Bounds on BeHe₂⁶⁺ (isosceles triangle with apex angle 150°, R = 1 bohr) carried over from other molecules

Two electrons move in the continuum around fixed nuclei: He(1) and He(2) are each a distance R from Be, at an angle of 150°, where R = 1. In atomic units Ĥ = h₁ + h₂ + 1/r₁₂, with h = −∇²/2 − 2/r_He(1) − 4/r_Be − 2/r_He(2). Energies omit the nuclear repulsion, 2·8/1 + 4/1.9319 ≈ 18.071. The point group is C2v, with He(1) at (0, 0.97, −0.13), Be at (0, 0, 0.13) and He(2) at (0, −0.97, −0.13). How well do certified results for other charges and sizes bound the energy E of its lowest singlet and triplet, with no new integral?

Bounds are rounded outwards (lower ones down, upper ones up), with L/κ and its weighted sum rounded down and the cost of missing charge up. Percentages come from the printed numbers.

Let another molecule have the certified lower bound L, and fit on some of these centres when enlarged κ times. Scaling gives κT − ΣZ/r + 1/r₁₂ ≥ L/κ with its charges Z, where T is the kinetic energy. Averaging over equivalent placings shares those charges out. From a library of solved molecules of comparable charge and size, a linear program picks some, with weights w that use no more repulsion than Ĥ has (Σw ≤ 1), and leave a share t = 1 − Σwκ ≥ 0 of T. If charges totalling z are missing once w is rounded down, they and tT are bounded like a hydrogenic atom, which costs z²/t for singlets and 5z²/(8t) for triplets. Then E is at least Σ wL/κ less that cost. Each row names a molecule, its charges and the centres that it is put on, and κ is the first two centres' distance here over that in the molecule (rounded up if irrational).

singlets of diatomics | L | κ | Z at He(1) | Z at Be | L/κ | w
Be₂⁶⁺ (4, 4) on He(1), Be | −23.854 | 1/1 = 1 | 2 | 4 | −23.854 | 1
weighted sum |  | 1 | 2 | 4 | −23.8540 | 1

No charge is missing, so E ≥ −23.8540.

singlets of up to three centres | L | κ | Z at He(1) | Z at Be | L/κ | w
LiHeH⁴⁺ (2, 3, 1) on He(1), Be, He(2) | −12.226 | 1/1.25 = 0.8 | 1.5 | 3 | −15.283 | 5/9
BHe₂⁷⁺ (2, 5, 2) on He(1), Be, He(2) | −32.096 | 1/0.8 = 1.25 | 2 | 5 | −25.677 | 1/6
Li₃⁷⁺ (3, 3, 3) on He(1), Be, He(2) | −23.043 | 1/0.8 = 1.25 | 3 | 3 | −18.435 | 1/18
C₂¹⁰⁺ (6, 6) on He(1), Be | −50.861 | 1/0.8 = 1.25 | 3 | 6 | −40.689 | 2/9
weighted sum |  | 1 | 2 | 4 | −22.8363 | 1

No charge is missing, so E ≥ −22.8363. From above, the library's best singlet trial function for this shape, that of BHe₂⁷⁺ (2, 5, 2) on He(1), Be, He(2), with κ = 1.25, has T ≤ 21.962, 1/r₁₂ ≤ 2.800 and Σ1/r ≥ 2.546 at He(1)/He(2) and 9.334 at Be, so E ≤ 21.962/1.25² + (2.800 − 4·2.546 − 4·9.334)/1.25 ≤ −21.720.

triplets of diatomics | L | κ | Z at He(1) | Z at Be | L/κ | w
Be₂⁶⁺ (4, 4) on He(1), Be | −22.842 | 1/1 = 1 | 2 | 4 | −22.842 | 1
weighted sum |  | 1 | 2 | 4 | −22.8420 | 1

No charge is missing, so E ≥ −22.8420.

triplets of up to three centres | L | κ | Z at He(1) | Z at Be | L/κ | w
LiHeH⁴⁺ (2, 3, 1) on He(1), Be, He(2) | −10.682 | 1/1.25 = 0.8 | 1.5 | 3 | −13.353 | 0.206
BHe₂⁷⁺ (2, 5, 2) on He(1), Be, He(2) | −25.228 | 1/0.8 = 1.25 | 2 | 5 | −20.183 | 0.412
Li₂He⁶⁺ (3, 2, 3) on He(1), Be, He(2) | −16.030 | 1/1 = 1 | 3 | 2 | −16.030 | 0.195
BLi⁶⁺ (5, 3) on Be, He(1) | −21.731 | 1/1.5 = 2/3 | 1.5 | 5 | −32.597 | 0.185
weighted sum |  | 3743/3750 | 1.9955 | 3.993 | −20.2225 | 0.998

With z = 2·0.0045 + 0.007 and t = 7/3750, E ≥ −20.2225 − 0.0858 = −20.3083. From above, the library's best triplet trial function for this shape, that of BHe₂⁷⁺ (2, 5, 2) on He(1), Be, He(2), with κ = 1.25, has T ≤ 16.993, 1/r₁₂ ≤ 1.243 and Σ1/r ≥ 2.960 at He(1)/He(2) and 6.324 at Be, so E ≤ 16.993/1.25² + (1.243 − 4·2.960 − 4·6.324)/1.25 ≤ −17.838.

Solving this system directly shows the losses. In brackets is each bound's distance from the direct upper bound, relative to the ionization energy (the ion's ground energy, from a separate trial function, less this level's upper bound: −12.029 + 21.739 = 9.710 for ¹A₁, −12.029 + 17.890 = 5.861 for ³B₂):

spin | direct enclosure | direct, without electron repulsion | carried lower bounds | carried upper bound
singlet | [−21.7395014, −21.7394558] | −24.068 (24%) | −23.8540 (22%), −22.8363 (11%) | −21.720 (0.20%)
triplet | [−17.8901825, −17.8901325] | −18.914 (17%) | −22.8420 (84%), −20.3083 (41%) | −17.838 (0.89%)

The carried bounds alone put the triplet at least 1.4117 above the singlet.